Band gap of a local-pseudopotential model of virtual-crystal In0.2Al0.8As in the zincblende structure

The lattice is face-centred cubic (F4̄3m), with a = 5.74 Å. In conventional axes, a primitive cell has In0.2Al0.8 at (0, 0, 0), and As at (1/4, 1/4, 1/4). Reciprocal vectors G = (h, j, l) have integer entries that are all even or all odd, and a position τ has phase G·τ = 2π(hτ₁ + jτ₂ + lτ₃).

In eV, an electron has H = 4.57 |k + G|² + V, where |G|² = h² + j² + l², with no spin–orbit coupling and no cutoff on G. V(G) is the mean of w exp(−iG·τ) over the two atoms' positions τ. The model's form factors w vanish except at these G and their images under symmetry:

G | G² | w of In0.2Al0.8 | w of As
(1, 1, 1) | 3 | −2.02 | −3.98
(2, 0, 0) | 4 | −1.31 | −2.89
(2, 2, 0) | 8 | 0.49 | 0.07
(3, 1, 1) | 11 | 0.87 | 0.93

The lowest four bands Eₙ(k) are filled. Bound the gap Δ = min E₅(k) − max E₄(k) over the whole zone.

Bounds on V, |k| and the bands are rounded outwards (lower ones down, upper ones up), and scaled squared distances up. Unless stated otherwise, percentages and bounds on Δ come from the printed numbers.

Each species' structure factor gives the Fourier coefficients:

G | count | Σ exp(−iG·τ), In0.2Al0.8 | Σ exp(−iG·τ), As | V(G)
(1, 1, 1) | 8 | 1 | i | −1.01 − 1.99i
(2, 0, 0) | 6 | 1 | −1 | 0.79
(2, 2, 0) | 12 | 1 | 1 | 0.28
(3, 1, 1) | 24 | 1 | −i | 0.435 − 0.465i

With their counts, the sizes add up to about 41.2, and subdividing the cell proves V ≥ −17.1. Symmetry and time reversal leave 1/48 of the zone, a polyhedron with corners Γ = (0, 0, 0), L = (1/2, 1/2, 1/2), X = (1, 0, 0), U = (1, 1/4, 1/4), K = (3/4, 3/4, 0) and W = (1, 1/2, 0). There |k| ≤ 1.119, so beyond a cutoff H ≥ d(G) = 4.57(|G| − 1.119)² − 17.1. Once every d exceeds 14, the Ritz matrix minus Σ V|G⟩⟨G|V/(d − 14) over omitted waves (Schur) is a lower matrix, whose levels below 14 eV are lower bounds. Where a coarse search puts the edges, the two matrices give:

waves | next G² | least d | E₄ at Γ | E₅ at X
27 | 11 | 5 | ≤ 8.52, no lower bound | ≤ 10.77, no lower bound
59 | 16 | 21 | [7.95, 8.23] | [9.92, 10.34]
137 | 27 | 59 | [8.140, 8.159] | [10.223, 10.242]
283 | 43 | 118 | [8.151240, 8.151309] | [10.23151, 10.23168]

With 283 waves, the main points of the zone have these levels.

k | levels for V = 0 | lower bands, roughly | E₄ | E₅
Γ | 0, 13.71 (×8) | −3.3, 8.2, 8.2 | [8.15, 8.16] | [10.70, 10.71]
L | 3.43 (×2), 12.57 (×6) | −1.9, 2.7, 7.3 | [7.30, 7.31] | [10.50, 10.51]
X | 4.57 (×2), 9.14 (×4) | −1.3, 2.6, 6.0 | [6.03, 6.04] | [10.23, 10.24]
W | 5.71 (×4), 14.85 (×4) | −1.3, 2.9, 5.2 | [5.48, 5.49] | [13.02, 13.03]
U | 5.14 (×3), 9.71 (×2) | −1.3, 2.8, 5.0 | [6.38, 6.39] | [10.81, 10.82]

In between, H(k) − 4.57|k|² is affine in k. So on a tetrahedron, the top Ritz value in the centre's four valence states is convex, and its corner values bound E₄ from above. For E₅, add to the lower matrix a large multiple of the projector on the centre's four lowest states. That has rank four, so the least eigenvalue μ is still at most E₅. For any point c, μ − 4.57|k − c|² is concave in k, so its least value at the corners bounds the whole cell. With rounded entries, twelve tetrahedra give E₅ ≥ 9.40:

corners (worst 6 cells) | μ there | c | 4.57 × squared distance to c | least difference
(1/2, 1/4, 0), L, U, W | 11.78, 9.54, 10.33, 12.55 | (0.63, 0.43, 0.43) | 1.08, 0.13, 0.93, 1.50 | 9.40
(1/2, 1/4, 0), L, K, W | 11.79, 9.54, 10.41, 12.52 | (0.56, 0.56, 0.38) | 1.12, 0.10, 0.99, 1.57 | 9.42
(1/2, 1/4, 0), X, U, W | 11.81, 9.52, 10.39, 12.85 | X | 1.43, 0, 0.58, 1.15 | 9.52
(1/2, 1/8, 1/8), L, U, (1/2, 1/4, 0) | 11.28, 9.68, 10.42, 11.66 | (0.64, 0.43, 0.43) | 0.94, 0.14, 0.89, 1.09 | 9.53
(3/8, 3/8, 0), L, K, (1/2, 1/4, 0) | 12.16, 9.70, 10.72, 11.84 | (0.55, 0.55, 0.4) | 1.02, 0.07, 1.10, 1.16 | 9.62
(1/2, 1/8, 1/8), X, U, (1/2, 1/4, 0) | 11.26, 9.65, 10.61, 11.70 | X | 1.29, 0, 0.58, 1.43 | 9.65

Conversely, E₄ ≥ 8.15124 at Γ and E₅ ≤ 10.23140 at (61/64, 0, 0), found by the bisection below, so Δ ≤ 2.08016. The slack is the distance to that, as a share of its size. Now bisect the worst cell repeatedly, each half keeping its parent's bound if that is better. Here the corner values and distances aren't rounded.

tetrahedra | max E₄ ≤ | min E₅ ≥ | Δ ≥ | slack | time
3 + 3 | 11.99 | 8.55 | −3.44 | 265% | 0.9 s
12 + 12 | 9.53 | 9.42 | −0.11 | 105% | 4.6 s
50 + 50 | 8.30 | 10.00 | 1.70 | 18% | 22 s
200 + 200 | 8.1539 | 10.2290 | 2.0751 | 0.24% | 84 s
600 + 600 | 8.15131 | 10.23118 | 2.07987 | 0.014% | 260 s

So 2.07987 ≤ Δ ≤ 2.08016 eV in this model. Before rounding, the cutoff's uncertainty in the two levels behind the upper bound makes up 91% of this interval. Discarding the cells whose bounds rule them out puts the maximum within 0.046 of Γ and the minimum within 0.12 of (61/64, 0, 0), up to symmetry, so the gap is indirect. The direct gap at Γ is at least 10.70928 − 8.15131 = 2.55797.

Measured from E₄ at Γ, band 5 at three of these points depends on the form factors as follows.

w set to 0 at | Γ | L | X
no shell | [2.54, 2.56] | [2.34, 2.36] | [2.07, 2.09]
G² = 3 | [0.00, 0.01] | [−0.55, −0.54] | [−3.76, −3.75]
G² = 4 | [2.48, 2.49] | [1.49, 1.50] | [0.83, 0.84]
G² = 8 | [1.66, 1.67] | [1.93, 1.94] | [1.98, 1.99]
G² = 11 | [0.00, 0.01] | [0.32, 0.33] | [0.58, 0.59]